Barta's bound for the XXZ model on a 14-site fragment of the body-centred cubic lattice

For 14 spins 1/2, H = Σ (SᵢˣSⱼˣ + SᵢʸSⱼʸ + 0.5 SᵢᶻSⱼᶻ) over 21 bonds: 1–2, 2–4, 2–5, 3–5, 3–6, 3–7, 4–8, 5–8, 5–9, 6–8, 6–9, 6–10, 7–9, 7–10, 7–11, 8–12, 9–12, 10–12, 10–13, 11–13, 13–14. Bound the lowest energy E with total Sᶻ = 0, and the step from E to the lowest energy with Sᶻ = 1.

Bounds are rounded outwards (lower ones down, upper ones up) unless marked “about”, and the stars' minima are rounded down. Errors and the step's range come from the printed bounds.

Rotating the sublattice {1,4,5,6,7,12,13} by π about z (Marshall) makes every exchange element −1/2, so E ≥ min Hψ/ψ for any ψ > 0 on the 3432 configurations with 7 spins down. If a counts antiparallel bonds, ψ = 1 has Hψ/ψ = 2.625 − 0.75a. As a is at most 21 and averages 21×2×7×7/(14×13) = 147/13, −13.125 ≤ E ≤ −5.855.

Take ψ = tᵃ with t = 1.16. Exchanging an antiparallel bond's spins adds −½t^(the change in a) to the diagonal energy. The worst configuration at each a:
a | configurations | down spins of the worst | Hψ/ψ
21 | 2 | {1,4,5,6,7,12,13} | −2.625 − ½(2t⁻² + 2t⁻³ + 2t⁻⁴ + 8t⁻⁵ + 7t⁻⁶) ≥ −7.903
19 | 6 | {2,3,8,9,10,11,13} | −2.125 − ½(t² + 2t⁻² + 2t⁻³ + 3t⁻⁴ + 6t⁻⁵ + 5t⁻⁶) ≥ −7.465
18 | 12 | {1,3,4,8,9,10,11} | −1.875 − ½(t + 1 + t⁻¹ + t⁻² + 3t⁻³ + 3t⁻⁴ + 4t⁻⁵ + 4t⁻⁶) ≥ −7.321
17 | 22 | {1,3,4,8,9,10,13} | −1.625 − ½(2t + 2 + 2t⁻² + 4t⁻³ + 4t⁻⁴ + 2t⁻⁵ + t⁻⁶) ≥ −7.596
16 | 60 | {1,4,5,6,7,9,13} | −1.375 − ½(t⁵ + 8t⁻² + 7t⁻³) ≥ −7.641
15 | 118 | {1,3,4,7,8,9,13} | −1.125 − ½(t² + t + 2 + 5t⁻¹ + 5t⁻² + t⁻³) ≥ −7.712
14 | 244 | {1,4,5,7,9,10,13} | −0.875 − ½(2t² + 3t + 4 + 2t⁻¹ + t⁻² + 2t⁻³) ≥ −7.835
13 | 446 | {1,3,4,6,7,9,13} | −0.625 − ½(2t³ + 2t² + 5 + t⁻¹ + t⁻² + 2t⁻³) ≥ −7.475
12 | 596 | {1,5,6,8,9,11,13} | −0.375 − ½(4t² + 6t + 2) ≥ −7.547
11 | 710 | {1,3,5,6,8,11,13} | −0.125 − ½(2t³ + 5t² + 2t + 2) ≥ −7.210
10 | 600 | {1,4,6,8,10,11,13} | 0.125 − ½(2t⁴ + t³ + 3t² + 3t + 1) ≥ −6.725
9 | 358 | {1,4,6,8,10,12,13} | 0.375 − ½(2t⁶ + 2t³ + t² + 2t + 2) ≥ −6.456
8 | 160 | {2,3,4,5,7,9,11} | 0.625 − ½(t⁶ + t⁴ + 3t³ + 3t²) ≥ −5.859
7 | 70 | {1,2,3,5,7,9,11} | 0.875 − ½(2t⁶ + 4t³ + t²) ≥ −5.356
6 | 24 | {3,4,5,6,8,9,12} | 1.125 − ½(2t⁴ + 3t³ + t) ≥ −3.607
5 | 4 | {1…6,8} | 1.375 − ½(2t⁵ + 2t⁴ + t²) ≥ −3.209
So E ≥ −7.903. Raising t worsens the row a = 14, and lowering it a = 21. Numerically, those values of a hold 18% and 2.9% of the true state's weight.

For comparison, a star of d bonds with Sᶻ = m has its lowest level at −Δ/4 − ½√((d+1)²/4 + (Δ² − 1)m²) if |m| ≤ (d − 1)/2, where Δ = 0.5 is the zz coupling. Its polarized states, at Δd/4, lie higher. H is the sum of the stars of 1, 2, 3 and 4 bonds around {1,4,5,6,7,12,13}, with the minima −0.125 − 2/4, −0.125 − ½√(1.5² − 0.75×0.5²), −0.125 − 4/4 and −0.125 − ½√(2.5² − 0.75×0.5²), so E ≥ −0.625 − 0.844 − 2×1.125 − 3×1.357 = −7.79.

The eigenvector certifies −6.81695 ≤ E ≤ −6.81694. Barta's and Rayleigh's bounds, each optimized, with parameters counted after symmetry and errors relative to that upper end:
  tᵃ (1 parameter): −7.838 (15%) and −6.615 (3.0%)
  a factor per bond (11 parameters): −7.331 (7.5%) and −6.730 (1.3%)
  + pairs at distance 2 (25 parameters, 0.3 s): −7.227 (6.0%) and −6.788 (0.42%)
  + all pairs (42 parameters, 0.3 s): −7.052 (3.4%) and −6.801 (0.23%)
Rayleigh's best t is about 1.228, and at its unrounded value Barta's bound is about −8.1.

With 6 spins down, such functions give [−6.959, −6.684]. So by them alone the step lies between −6.959 + 6.801 = −0.158 and −6.684 + 7.052 = 0.368, which doesn't even show its sign. That sector's eigenvector certifies [−6.69807, −6.69806], and the two eigenvectors narrow the difference to [0.11887, 0.11889].